A three-state model of the C3–C4 spin correlation in malonaldehyde enol, bounded by hand

Malonaldehyde enol, C₃H₄O₂, has the SMILES O/C=C\C=O, whose order numbers its heavy atoms. It is held planar, with these (y, z) in Å: O1 (1.24, 1.24), C2 (−0.08, 1.16), C3 (−0.78, −0.01), C4 (−0.06, −1.26), O5 (1.18, −1.35), H on O1 (1.58, 0.29). The other hydrogens lie on the outer bisectors, with C–H = 1.09 Å. Take the Coulomb Hamiltonian Ĥ of 6 π electrons (32 more are frozen) in 5 orbitals: π₁² π₂² π₃² of Hartree–Fock (RHF) in cc-pVDZ, and the 2 virtual π combinations closest to the STO-3G space. A is the C3–C4 spin correlation, the scalar product of the π spins on the two atoms. Atomic orbitals are the valence STO-3G functions, projected on the active orbitals and Löwdin-orthogonalized.

Keep only the RHF determinant Φ and the normalized parts π₃² → π₄² of ĤΦ and π₃ → π₄ of AΦ. In that order, rounding defines a finite model. With rows separated by semicolons, the energy above Φ's, in 0.01 Eh, is
H = [0, 6, 0; 6, 65, 0; 0, 0, 33],
and A = −0.0669 + 0.01B, with
B = [0, −1, 10; −1, −3, 12; 10, 12, −15].
Enclose ⟨B⟩ in the lowest eigenvector ψ of H, whose eigenvalue is E₀. Bounds are rounded outwards.

The bounds on s² and 2sΔ, and the second proof's energy U, are rounded up before they are used. Widths and the percentage come from the printed numbers.

Without its first row and column, H has Gershgorin discs that start at 65 and 33. By interlacing, its second eigenvalue is at least β = 33. The discs of B give −37 ≤ B ≤ 11. A trial vector with mean energy U and variance σ² is within an angle of ψ whose sine s obeys s² ≤ σ²/(σ² + (β − U)²). If B has mean b and variance Δ² in it, splitting ψ along and across it gives b − 2sΔ − s²(b + 37) ≤ ⟨B⟩ ≤ b + 2sΔ + s²(11 − b).

Φ itself has U = b = 0, σ² = 6² = 36 and Δ² = 1² + 10² = 101. So s² ≤ 36/(36 + 33²) ≈ 0.0320, 2sΔ ≤ 3.60, and ⟨B⟩ lies in [−4.8, 4.0].

First-order perturbation theory gives (1, −6/65, 0/33), and 20 times that rounds to v = (20, −2, 0). Then v·v = 404, Hv = (−12, −10, 0) and Bv = (2, −14, 176), so U = −220/404 ≈ −0.544554, σ² = 244/404 − U² ≈ 0.30742, b = 68/404 ≈ 0.168 and Δ² = 31176/404 − b² ≈ 77.14. So s² ≤ 0.30742/(0.30742 + 33.545²) ≈ 0.000274, 2sΔ ≤ 0.291, and ⟨B⟩ lies in [−0.14, 0.47].

Correcting each entry but the first by its residual over H_ii − U gives (20, −2 + 11.1/65.5, 0/33.5), and 5 times that rounds to v = (100, −9, 0). Then v·v = 10081, Hv = (−54, 15, 0) and Bv = (9, −73, 892), so U = −5535/10081 ≈ −0.5490527, σ² = 3141/10081 − U² ≈ 0.010117, b = 1557/10081 ≈ 0.154 and Δ² = 801074/10081 − b² ≈ 79.44. So s² ≤ 0.010117/(0.010117 + 33.549²) ≈ 8.99×10⁻⁶, 2sΔ ≤ 0.0535, and ⟨B⟩ lies in [0.10, 0.21].

Correcting each entry but the first by its residual over H_ii − U gives (100, −9 − 10.1/65.5, 0/33.5), and 5 times that rounds to v = (500, −46, 0). Then v·v = 252116, Hv = (−276, 10, 0) and Bv = (46, −362, 4448), so U = −138460/252116 ≈ −0.549191642, σ² = 76276/252116 − U² ≈ 0.00093181, b = 39652/252116 ≈ 0.157 and Δ² = 19917864/252116 − b² ≈ 78.98. So s² ≤ 0.00093181/(0.00093181 + 33.549²) ≈ 8.28×10⁻⁷, 2sΔ ≤ 0.0162, and ⟨B⟩ lies in [0.141, 0.174].

A second proof needs no gap. If H + λB − L is positive, its mean in ψ gives λ⟨B⟩ ≥ L − E₀ ≥ L − U, with U = −0.54919 from the last v. Each L is just under the lowest eigenvalue of H + λB, found numerically, at the best of 12 round λ of each sign. For λ = 0.002 and L = −0.54891 that matrix is [0.54891, 5.998, 0.02; 5.998, 65.54291, 0.024; 0.02, 0.024, 33.51891]. Eliminating from the last row up, exactly but shown rounded, leaves [0.548898, 5.997986; 5.997986, 65.542893], and finally 0.548898 − 5.997986²/65.542893 ≈ 8×10⁻⁶. All pivots are positive, so ⟨B⟩ ≥ (−0.54891 + 0.54919)/0.002 = 0.14.

For λ = −0.005 and L = −0.55006 that matrix is [0.55006, 6.005, −0.05; 6.005, 65.56506, −0.06; −0.05, −0.06, 33.62506]. Eliminating from the last row up, exactly but shown rounded, leaves [0.549986, 6.004911; 6.004911, 65.564953], and finally 0.549986 − 6.004911²/65.564953 ≈ 1×10⁻⁵. All pivots are positive, so ⟨B⟩ ≤ (−0.55006 + 0.54919)/(−0.005) = 0.174.

The two intervals are about equally wide. Together they put ⟨B⟩ in [0.141, 0.174], and this model's ⟨A⟩ in [−0.06549, −0.06516]. Diagonalization (uncertified) gives E₀ = −0.54921, a second eigenvalue of 33.0 against β = 33, and ⟨B⟩ = 0.157, of whose size the width is 21%. With all ¹A′ states of these orbitals, ⟨A⟩ would be −0.073; the bounds cover neither the truncation nor the rounding.